Ground-state positivity for six Pauli strings on four qubits

Each site has a spin ½ with Pauli matrices X, Y, Z, and a string is a product of these. Without a trial state, bound ⟨O⟩ from below in every ground state, for
  (a) H = X₁X₂ − X₁Z₂ − Z₁X₃ + X₁Z₄ − Z₂X₃ + Z₁Z₃Z₄
    O = Z₁X₃
  (b) H = −2X₁X₂ + 3X₁Z₂ − 2Z₁X₃ + 4X₁Z₄ + 4Z₂X₃ − 3Z₁Z₃Z₄
    O = X₁X₂

Lower bounds are rounded down. Percentages come from the rounded numbers as printed.

(a) No operator A can lower a ground state's energy E₀, so ⟨A†[H, A]⟩ = ⟨A†(H − E₀)A⟩ ≥ 0. Write Re for the Hermitian part. A commutator with H has mean 0 in any eigenstate. Take
  A₁ = Y₁ − 4iX₁X₃
    [H, A₁] = 2iZ₁X₂ − 2iZ₁Z₂ + 2iX₁X₃ − 8Y₁ + 2iZ₁Z₄ − 2iX₁Z₃Z₄
    Re(A₁†[H, A₁]) = −16 − 2X₁X₂ + 2X₁Z₂ + 34Z₁X₃ − 2X₁Z₄ − 2Z₁Z₃Z₄
  i[H, Y₁X₂X₃]/2 = −Z₁X₃ − X₁X₂ − Z₁X₂X₃Z₄ + Y₁Y₂, whose mean is 0
  i[H, Y₁Z₂X₃]/2 = Z₁X₃ − X₁Z₂ − Z₁Z₂X₃Z₄, whose mean is 0
  i[H, Y₁X₃Z₄]/2 = −Z₁X₂X₃Z₄ + Z₁Z₂X₃Z₄ − X₁Z₄ − Z₁X₃, whose mean is 0
Let W = 7Re(A₁†[H, A₁]) − 2(i[H, Y₁X₂X₃]/2) + 2(i[H, Y₁Z₂X₃]/2) + 2(i[H, Y₁X₃Z₄]/2), and compare it with O term by term:
operator | coefficient in W | in 240·O
Z₁X₃ | 7·34 − 2·(−1) + 2 + 2·(−1) = 240 | 240
X₁X₂ | 7·(−2) − 2·(−1) = −12 | 0
X₁Z₂ | 7·2 + 2·(−1) = 12 | 0
X₁Z₄ | 7·(−2) + 2·(−1) = −16 | 0
Z₁Z₃Z₄ | 7·(−2) = −14 | 0
Z₁X₂X₃Z₄ | −2·(−1) + 2·(−1) = 0 | 0
Y₁Y₂ | −2 | 0
Z₁Z₂X₃Z₄ | 2·(−1) + 2 = 0 | 0
1 | 7·(−16) = −112 | 0
So 240·O = W + 112 + 12X₁X₂ − 12X₁Z₂ + 16X₁Z₄ + 14Z₁Z₃Z₄ + 2Y₁Y₂. As ⟨W⟩ ≥ 0 and no string's mean exceeds 1 in size, ⟨O⟩ ≥ (112 − 12 − 12 − 16 − 14 − 2)/240 = 7/30 ≥ 0.2333.

Numerically (uncertified) the least mean is 0.392, of which the bound proves 60%.

(b) Squares have nonnegative means in any state. Take
  A₁ = 4Z₂ − iX₁Y₂
    [H, A₁] = 16iX₁Y₂ − 4Z₂ − 6X₂ − 4Y₁Y₂X₃ − 8X₁X₂X₃ − 6Y₁Y₂Z₃Z₄
    Re(A₁†[H, A₁]) = −32 + 68X₁X₂ − 6X₁Z₂ + 4Z₁X₃ − 8Z₂X₃ + 6Z₁Z₃Z₄
  A₂ = 2 + 4X₁X₂ + 4Z₂X₃ − 3iY₂ + 2iY₁X₂X₃ + 3iY₁X₂Z₃Z₄
    A₂†A₂ = 58 + 16X₁X₂ + 16Z₂X₃ + 24X₁Z₂ − 16Z₁X₃ − 24Z₁Z₃Z₄ − 24X₂X₃ − 16Y₁Y₂
  i[H, X₁Y₂X₃]/2 = 2Z₂X₃ + 3X₂X₃ + 2Y₁Y₂ + 4X₁X₂, whose mean is 0
Let W = 4Re(A₁†[H, A₁]) + A₂†A₂ + 8(i[H, X₁Y₂X₃]/2):
operator | in W | in 320·O
X₁X₂ | 4·68 + 16 + 8·4 = 320 | 320
X₁Z₂ | 4·(−6) + 24 = 0 | 0
Z₁X₃ | 4·4 − 16 = 0 | 0
Z₂X₃ | 4·(−8) + 16 + 8·2 = 0 | 0
Z₁Z₃Z₄ | 4·6 − 24 = 0 | 0
X₂X₃ | −24 + 8·3 = 0 | 0
Y₁Y₂ | −16 + 8·2 = 0 | 0
1 | 4·(−32) + 58 = −70 | 0
So 320·O = W + 70. As ⟨W⟩ ≥ 0, ⟨O⟩ ≥ 7/32 ≥ 0.2187.

Numerically the least mean is 0.256, of which the bound proves 85%.